A particle in a convex heptagon

The vertices are A(0, 0), B(1, 0), C(7, 3), D(7, 6), E(6, 6), F(4, 5) and G(0, 2). Bound the lowest eigenvalue λ of the continuum −∇² with hard walls.

Bounds are rounded outwards (lower ones down, upper ones up), and mean energies are rounded up. Gaps and errors come from the printed bounds.

Each side has a linear function d that vanishes on it, and a point's distance from it is d/|∇d|.

side | function | length | value at (4, 3) | length/distance
AB | d₁ = y | 1 | 3 | 1/3
BC | d₂ = 2y + 1 − x | 3√5 | 3 | 5
CD | d₃ = 7 − x | 3 | 3 | 1
DE | d₄ = 6 − y | 1 | 3 | 1/3
EF | d₅ = x + 6 − 2y | √5 | 4 | 5/4
FG | d₆ = 3x + 8 − 4y | 5 | 8 | 25/8
GA | d₇ = x | 2 | 4 | 1/2

The area is S = 22, the perimeter P = 20.944, and the last column adds up to Q = 11.5417. As d₂ + d₅ = 7, the inradius is R ≤ 7/(√5 + √5) ≤ 1.566. With j = 2.4048255… the first zero of J₀, the classical inequalities for convex regions give:

name | inequality | bound
Hersch | λ ≥ (π/2R)² | 1.006
Makai | λ ≥ (πP/4S)² | 0.5590
Faber–Krahn | λ ≥ πj²/S | 0.8258
Pólya–Szegő | λ ≤ j²Q/2S | 1.517
Pólya | λ ≤ (πP/2S)² | 2.237

Next, |∇ψ|² = (1/5)(∂xψ − 2∂yψ)² + (1/5)(2∂xψ + ∂yψ)². The longest chords in these directions are (7/5)×(1, −2) (between F and (27/5, 11/5)) and (7/2)×(2, 1) (between G and (7, 11/2)). On a chord t×v, the squared derivative along v costs at least π²/t², so λ ≥ π²(5/49 + 4/245) ≥ 1.168.

Barta's bound is the infimum of −∇²φ/φ for a positive φ. With φ = d₁^0.2 d₂^0.75 d₃^0.5 d₄^0.3 d₅^0.2 d₆^0.65 d₇^0.4 that ratio is

0.16/d₁² + 0.9375/d₂² + 0.25/d₃² + 0.21/d₄² + 0.8/d₅² + 5.6875/d₆² + 0.24/d₇² − 0.6/(d₁d₂) + 0.12/(d₁d₄) + 0.16/(d₁d₅) + 1.04/(d₁d₆) − 0.75/(d₂d₃) + 0.9/(d₂d₄) + 1.5/(d₂d₅) + 10.725/(d₂d₆) + 0.6/(d₂d₇) + 0.2/(d₃d₅) + 1.95/(d₃d₆) + 0.4/(d₃d₇) − 0.24/(d₄d₅) − 1.56/(d₄d₆) − 2.86/(d₅d₆) − 0.16/(d₅d₇) − 1.56/(d₆d₇).

Exact Bernstein coefficients on 18 triangles show it to be at least 0.829. At (4.6, 3.6), where d = (3.6, 3.6, 2.4, 2.4, 3.4, 7.4, 4.6), it is 0.8309. This bound is below Hersch's.

Crouzeix–Raviart elements prove λ₂ ≥ 1.94, so Temple's bound is mean − variance/(1.94 − mean). The trial states are d₁d₂d₃d₄d₅d₆d₇ times a polynomial. The mean energy and variance below belong to the polynomial that is best for Temple, and Rayleigh's upper bound has its own.

degree | terms | mean | variance | Temple | Rayleigh | gap/Rayleigh | time
0 | 1 | 1.656 | 1.31 | no bound | 1.656 | – | 5 ms
1 | 3 | 1.511 | 1.06 | no bound | 1.481 | – | 6 ms
2 | 6 | 1.458 | 0.990 | no bound | 1.415 | – | 10 ms
4 | 15 | 1.4753 | 0.685 | 0.001 | 1.369 | 100% | 20 ms
6 | 28 | 1.5466 | 0.4199 | 0.479 | 1.355 | 65% | 30 ms
8 | 45 | 1.581 | 0.300 | 0.745 | 1.3500 | 45% | 50 ms

Lehmann–Goerisch with 831 quintic finite-element functions gives 1.346235 ≤ λ ≤ 1.346239. Measured from the latter, Temple's error at degree 8 is about 160 times Rayleigh's. At F, with 169.7°, ψ grows as r^1.06, but these polynomials as r².